Is there a gap in a qubit chain with the move 101 ↔ 110?

Each site of an infinite chain has the states |0⟩, |1⟩, and H = Σhᵢ, where hᵢ acts on 3 consecutive sites as P₁ + (1/2)P₂, with orthogonal projectors on
P₁: |101⟩ − 2|110⟩
P₂: the span of |011⟩, |100⟩, |111⟩
Bound Δ, the infimum of the positive spectrum over all finite defects and domain walls between zero-energy states.

All bounds are rounded outwards (lower ones down, upper ones up). The percentage width comes from the printed bounds, as does the percentage after “at least”, which is rounded down.

The moves conserve the count N(1). Up to period 3, the repeating pattern on which no term acts is 0.

Upper bounds. H maps a finite defect in such patterns only to other shapes and positions of it, and any positive level among these is at least Δ. A search of hundreds of defects for low levels gave these examples:
- …000 10011 000… and …000 100101 000… form a closed class, which stays in place. On it 10H = [[23,−4], [−4,12]]. Here the lowest level is (35 − √185)/20 ≤ 1.070.
- …000 11 000… and …000 101 000… form a closed class, which stays in place. On it 10H = [[18,−4], [−4,7]]. Here the lowest level is (25 − √185)/20 ≤ 0.5700.
- …000 1 000… cannot move. On it H = 1/2.

On 4 sites, h₁+h₂ splits the strings on which it acts into connected classes:
0011 (and 3 more with this spectrum): 1/2
0101 0110 (and 1 more with this spectrum): [[2,−4], [−4,13]]/10, characteristic polynomial 10x² − 15x + 1, eigenvalues (15 − √185)/20, (15 + √185)/20
0111 (and 1 more with this spectrum): 1
1011 1101 1110: [[7,−4,0], [−4,10,−4], [0,−4,13]]/10, characteristic polynomial (x − 1)(100x² − 200x + 59), eigenvalues (10 − √41)/10, 1, (10 + √41)/10

On 5 sites, h₁+h₂+h₃ has these classes:
00011 (and 6 more with this spectrum): 1/2
00101 00110: [[2,−4], [−4,13]]/10, characteristic polynomial 10x² − 15x + 1, eigenvalues (15 − √185)/20, (15 + √185)/20
00111 (and 1 more with this spectrum): 1
01010 01100: [[1,−2], [−2,9]]/5, characteristic polynomial 5x² − 10x + 1, eigenvalues (5 − 2√5)/5, (5 + 2√5)/5
01011 01101 01110: [[7,−4,0], [−4,15,−4], [0,−4,18]]/10, characteristic polynomial 100x³ − 400x² + 469x − 149, eigenvalues 0.514, 1.37, 2.12
01111 (and 1 more with this spectrum): 3/2
10100 11000: [[7,−4], [−4,13]]/10, eigenvalues 1/2, 3/2
10101 10110 11001 11010 11100: [[4,−4,−4,0,0], [−4,15,0,−4,0], [−4,0,13,0,0], [0,−4,0,10,−4], [0,0,0,−4,18]]/10, characteristic polynomial 2500x⁵ − 15000x⁴ + 32975x³ − 31800x² + 12231x − 1102, eigenvalues 0.127, 0.705, 1.40, 1.72, …
10111 11011 11101 11110: [[12,−4,0,0], [−4,15,−4,0], [0,−4,15,−4], [0,0,−4,18]]/10, characteristic polynomial 100x⁴ − 600x³ + 1293x² − 1179x + 382, eigenvalues 0.801, 1.21, 1.79, 2.20

A short certificate, checked exactly, is M = 0.3{h₁,h₂} + 0.6{h₂,h₃} + 0.1{h₃,h₄} + 0.55{h₁,h₃} + 0.45{h₂,h₄} + {h₁,h₄} + ΣᵢΣ_P aᵢ(P) g(P) Pᵢ ≥ 0, where h = Σg(P) P:
projector | g | a₁, a₂, a₃, a₄ | g − Σa
P₁ | 1 | −0.01, 0.35, 0.35, 0.06 | 0.25
P₂ | 1/2 | 0.01, 0.15, 0.08, 0.01 | 0.25
The anticommutators have total weight 1 at each distance up to 3, as in H², and farther terms commute and have products ≥ 0. So the translates of M add up to at most H² − 0.25H, and Δ ≥ 0.25.

Lower bounds. Let εₘ be the least nonzero level of m consecutive terms with open ends. Terms more than 2 apart commute, so their products are ≥ 0, and ‖h‖ ≤ 1. Squaring the block and adding its translates, as Knabe did, then gives Δ ≥ (mεₘ − 2²)/(m − 2), which no length below makes positive. More flexibly, a semidefinite program makes Σᵢⱼhᵢhⱼ/(m − |i − j|) − γΣhᵢ/m + Y⊗1 − 1⊗Y ≥ 0 on the block, where Y acts on the excited states of m − 1 terms, within each class of strings that they connect. Over all translates Y cancels and only distant products are missing, so H² ≥ γH and Δ ≥ γ.
m | largest matrix | εₘ ≥ | in the class of | unknowns in Y | γ | seconds
3 | 5 | 0.0699 | 00101 | 18 | 0.248 | 0.06
4 | 9 | 0.0699 | 000101 | 51 | 0.321 | 0.1
5 | 14 | 0.0699 | 0000101 | 142 | 0.432 | 0.3
6 | 28 | 0.0699 | 00000101 | 422 | 0.499999 | 0.6
7 | 48 | 0.0699 | 000000101 | – | not run | 0.1
8 | 90 | 0.0699 | 0000000101 | – | not run | 0.2
9 | 165 | 0.0699 | 00000000101 | – | not run | 0.4

What mattered at m = 6. Each version of that inequality is limited by a worst block state (uncertified), whose products at distance 0, 1, … add up to about the best γ, in units of its energy. With Y = 0 it has ≈0, ≈0, ≈0, ≈0, 66, 34% of its energy on successive terms, whereas Y forces equal shares.
version | % of its energy in the leading parts of h | products by distance | γ
Y = 0 | P₂: 66, P₁: 34 | 0.672, −0.721, ≈0, ≈0, ≈0, ≈0 | none
no products beyond distance 2 | P₂: 55, P₁: 45 | 0.727, −0.806, 0.348 | 0.269
full | P₂: 100 | 0.500, ≈0, ≈0, ≈0, ≈0, ≈0 | 0.499999

So 0.499999 ≤ Δ ≤ 1/2, a width of under 0.001% of the upper bound. The level ε₉ ≤ 0.0700, with ≈0, ≈0, ≈0, ≈0, ≈0, ≈0, ≈0, 68, 32% of its energy on successive terms, lies at least 85% below Δ: the ends put it inside the bulk gap.